Borromean windows of AAABC and its parts, in Gaussian wells

Particles move in the three-dimensional continuum at zero total momentum, with H = Σkᵢpᵢ² + gΣxᵢⱼ v(rᵢⱼ), p = −i∇ and v(r) = −exp(−r²). Here k = ħ²/2m is 1/10 for A, 1/5 for B and 1 for C, and x is 0 for AA, 1 for AB, 2.6 for AC and 4 for BC. Like particles are bosons. For AAB, AAC, ABC, AAAB, AAAC, AABC and AAABC, numbered as written, bound the critical g above which H has negative spectrum. Which can be bound while none of their parts is?

Bounds are rounded outwards (lower ones down, upper ones up), which can only narrow a proved window. The table's ratios come from the printed bounds, and are also rounded outwards.

Counting nodes at zero energy shows that p² + gv first binds at g₀ ∈ [2.684, 2.6841]. So a pair binds at g₀(kᵢ + kⱼ)/x, which is in [0.805, 0.806] for AB, [1.135, 1.136] for AC and [0.805, 0.806] for BC.
If the kinetic energy T is at least Σaᵢⱼpᵢⱼ², with each pᵢⱼ conjugate to rᵢⱼ, then H ≥ 0 for g ≤ g₀ min(a/x). The naive shares (kᵢ + kⱼ)/(number of bodies − 1) drop each pair's overall motion, and Hall and Post's (kᵢ + kⱼ)(mᵢ + mⱼ)/Σm do not. Better still, take a simplex with squared edges Dᵢⱼ, put (Dⱼₗ − Dᵢₗ)/2Dᵢⱼ of each spectator's pₗ into pᵢⱼ, match T whenever pᵢ = −pⱼ and the rest vanish, and tune D until a is nearly proportional to x. Shares and their equations are exact rationals, used unrounded, and decimals of a/x are rounded down. In the other direction, a trial state has negative energy above g = ⟨T⟩/⟨−Σxv⟩.

AAB. For AB, the naive a/x = 3/20 gives 0.402, and Hall and Post's 0.1800 gives 0.483. Edges D₁₂ = 21 and D₁₃ = 17 give p₁₂ = (p₁ − p₂)/2 and p₁₃ = (p₁ − p₃)/2 − (2/17)p₂. Matching needs
a₁₂ + 0.7630 a₁₃ ≈ 0.2
(1/4) a₁₂ + 1.1462 a₁₃ ≈ 0.3
so T ≈ 0.0003622 p₁₂² + 0.2617 (p₁₃² + p₂₃²). Now a/x ≥ 0.2616, and nothing binds up to 0.702. A Gaussian with ⟨r²⟩ ≈ (3.71, 3.00) has ⟨T⟩ ≤ 0.3928 and ⟨Σxv⟩ ≤ −0.3849, so its energy is negative from g = 1.021.

AAC. For AC, the naive a/x = 0.2115 gives 0.567, and Hall and Post's 0.2216 gives 0.594. Edges D₁₂ = 10 and D₁₃ = 14 give p₁₂ = (p₁ − p₂)/2 and p₁₃ = (p₁ − p₃)/2 + (1/7)p₂. Matching needs
a₁₂ + (25/98) a₁₃ = 0.2
(1/4) a₁₂ + 1.4133 a₁₃ ≈ 1.1
so T ≈ 0.001512 p₁₂² + 0.7781 (p₁₃² + p₂₃²). Now a/x ≥ 0.2992, and nothing binds up to 0.803. A Gaussian with ⟨r²⟩ ≈ (2.15, 3.00) has ⟨T⟩ ≤ 1.169 and ⟨Σxv⟩ ≤ −1.000, so its energy is negative from g = 1.169.

ABC. For AB, AC and BC, the naive a/x = (3/20, 0.2115, 3/20) gives 0.402, and Hall and Post's (9/32, 0.2908, 0.1125) gives only 0.301. Edges D₁₂ = 56, D₁₃ = 113 and D₂₃ = 110 give p₁₂ = (p₁ − p₂)/2 − (3/112)p₃, p₁₃ = (p₁ − p₃)/2 + (27/113)p₂ and p₂₃ = (p₂ − p₃)/2 + (57/220)p₁. Matching needs
a₁₂ + 0.0682 a₁₃ + 0.0580 a₂₃ ≈ 0.3
0.2775 a₁₂ + a₁₃ + 0.5762 a₂₃ ≈ 1.1
0.2239 a₁₂ + 0.5460 a₁₃ + a₂₃ ≈ 1.2
so T ≈ 0.2131 p₁₂² + 0.5499 p₁₃² + 0.8520 p₂₃². Now a/x ≥ (0.2130, 0.2115, 0.2130), and nothing binds up to 0.567. A Gaussian with ⟨r²⟩ ≈ (1.98, 3.46, 3.30) has ⟨T⟩ ≤ 1.185 and ⟨Σxv⟩ ≤ −1.415, so its energy is negative from g = 0.838.

AAAB. For AB, the naive a/x = 1/10 gives 0.268, and Hall and Post's 0.1285 gives 0.344. Edges D₁₂ = 40 and D₁₄ = 31 give p₁₂ = (p₁ − p₂)/2 and p₁₄ = (p₁ − p₄)/2 − (9/62)(p₂ + p₃). Matching needs
(3/2) a₁₂ + 0.8325 a₁₄ ≈ 0.2
(1/2) a₁₂ + 1.2518 a₁₄ ≈ 0.3
so T ≈ 0.0004272 (p₁₂² + p₁₃² + p₂₃²) + 0.2395 (p₁₄² + p₂₄² + p₃₄²). Now a/x ≥ 0.2394, and nothing binds up to 0.642. A Gaussian with ⟨r²⟩ ≈ (3.87, 3.00) has ⟨T⟩ ≤ 0.5396 and ⟨Σxv⟩ ≤ −0.5773, so its energy is negative from g = 0.935.

AAAC. For AC, the naive a/x = 0.1410 gives 0.378, and Hall and Post's 0.1501 gives 0.402. Edges D₁₂ = 19 and D₁₄ = 24 give p₁₂ = (p₁ − p₂)/2 and p₁₄ = (p₁ − p₄)/2 + (5/48)(p₂ + p₃). Matching needs
(3/2) a₁₂ + 0.3134 a₁₄ ≈ 0.2
(1/2) a₁₂ + 1.7300 a₁₄ ≈ 1.1
so T ≈ 0.0005340 (p₁₂² + p₁₃² + p₂₃²) + 0.6357 (p₁₄² + p₂₄² + p₃₄²). Now a/x ≥ 0.2444, and nothing binds up to 0.655. A Gaussian with ⟨r²⟩ ≈ (2.38, 3.00) has ⟨T⟩ ≤ 1.432 and ⟨Σxv⟩ ≤ −1.501, so its energy is negative from g = 0.955.

AABC. For AB, AC and BC, the naive a/x = (1/10, 0.1410, 1/10) gives 0.268, and Hall and Post's (0.1730, 0.1789, 0.06923) gives only 0.185. Edges D₁₂ = 72, D₁₃ = 64, D₁₄ = 115 and D₃₄ = 108 give p₁₂ = (p₁ − p₂)/2, p₁₃ = (p₁ − p₃)/2 − (1/16)p₂ − (7/128)p₄, p₁₄ = (p₁ − p₄)/2 + (43/230)p₂ + (22/115)p₃ and p₃₄ = (p₃ − p₄)/2 + (17/72)(p₁ + p₂). Matching needs
a₁₂ + 0.6328 a₁₃ + 0.1960 a₁₄ ≈ 0.2
(1/4) a₁₂ + 1.1914 a₁₃ + 0.0953 a₁₄ + 0.0696 a₃₄ ≈ 0.3
(1/4) a₁₂ + 0.3077 a₁₃ + 1.4719 a₁₄ + 0.5419 a₃₄ ≈ 1.1
0.3966 a₁₃ + 0.9558 a₁₄ + a₃₄ ≈ 1.2
so T ≈ 0.0004250 p₁₂² + 0.1747 (p₁₃² + p₂₃²) + 0.4543 (p₁₄² + p₂₄²) + 0.6965 p₃₄². Now a/x ≥ (0.1746, 0.1747, 0.1741), and nothing binds up to 0.467. A Gaussian with ⟨r²⟩ ≈ (2.35, 2.14, 3.50, 3.26) has ⟨T⟩ ≤ 1.434 and ⟨Σxv⟩ ≤ −2.089, so its energy is negative from g = 0.687.

AAABC. For AB, AC and BC, the naive a/x = (3/40, 0.1057, 3/40) gives 0.201, and Hall and Post's (1/8, 0.1292, 1/20) gives only 0.134. Edges D₁₂ = 92, D₁₄ = 79, D₁₅ = 132 and D₄₅ = 120 give p₁₂ = (p₁ − p₂)/2, p₁₄ = (p₁ − p₄)/2 − (13/158)(p₂ + p₃) − (6/79)p₅, p₁₅ = (p₁ − p₅)/2 + (5/33)(p₂ + p₃) + (41/264)p₄ and p₄₅ = (p₄ − p₅)/2 + (53/240)(p₁ + p₂ + p₃). Matching needs
(3/2) a₁₂ + 0.6781 a₁₄ + 0.2429 a₁₅ ≈ 0.2
(1/2) a₁₂ + 1.3490 a₁₄ + 0.1188 a₁₅ + 0.0779 a₄₅ ≈ 0.3
(1/2) a₁₂ + 0.3318 a₁₄ + 1.8489 a₁₅ + 0.5196 a₄₅ ≈ 1.1
0.5395 a₁₄ + 1.2883 a₁₅ + a₄₅ ≈ 1.2
so T ≈ 0.0001534 (p₁₂² + p₁₃² + p₂₃²) + 0.1523 (p₁₄² + p₂₄² + p₃₄²) + 0.3972 (p₁₅² + p₂₅² + p₃₅²) + 0.6061 p₄₅². Now a/x ≥ (0.1523, 0.1527, 0.1515), and nothing binds up to 0.406. A Gaussian with ⟨r²⟩ ≈ (2.56, 2.24, 3.49, 3.17) has ⟨T⟩ ≤ 1.658 and ⟨Σxv⟩ ≤ −2.772, so its energy is negative from g = 0.599.

Sums of correlated Gaussians (their number and time in brackets) give upper bounds. The last column is the critical g relative to the g at which one of the cluster's pairs first binds, so it is at most 1.
cluster | critical g ≥ | ≤, small basis | ≤, large basis | ratio
AAB | 0.702 | 0.784 (8, 0.1 s) | 0.780 (32, 0.9 s) | [0.870, 0.969]
AAC | 0.803 | 0.951 (8, 0.1 s) | 0.949 (32, 1.1 s) | [0.706, 0.837]
ABC | 0.567 | 0.684 (8, 0.1 s) | 0.677 (32, 0.7 s) | [0.703, 0.841]
AAAB | 0.642 | 0.753 (6, 0.2 s) | 0.746 (28, 2.6 s) | [0.796, 0.927]
AAAC | 0.655 | 0.818 (6, 0.1 s) | 0.816 (28, 2.8 s) | [0.576, 0.719]
AABC | 0.467 | 0.589 (10, 0.2 s) | 0.586 (48, 3.4 s) | [0.579, 0.728]
AAABC | 0.406 | 0.529 (6, 0.2 s) | 0.525 (28, 5.6 s) | [0.503, 0.653]
AAB is bound with no bound part for 0.780 < g ≤ 0.805. AAC is bound with no bound part for 0.949 < g ≤ 1.135. ABC is bound with no bound part for 0.677 < g ≤ 0.805. AAAB has negative spectrum before any pair does, but AAB is only excluded up to 0.702, so which of them binds first is undecided. AAAC has negative spectrum before any pair does, but AAC is only excluded up to 0.803, so which of them binds first is undecided. AABC has negative spectrum before any pair does, but ABC is only excluded up to 0.567, so which of them binds first is undecided. AAABC has negative spectrum before any pair does, but AABC is only excluded up to 0.467, so which of them binds first is undecided.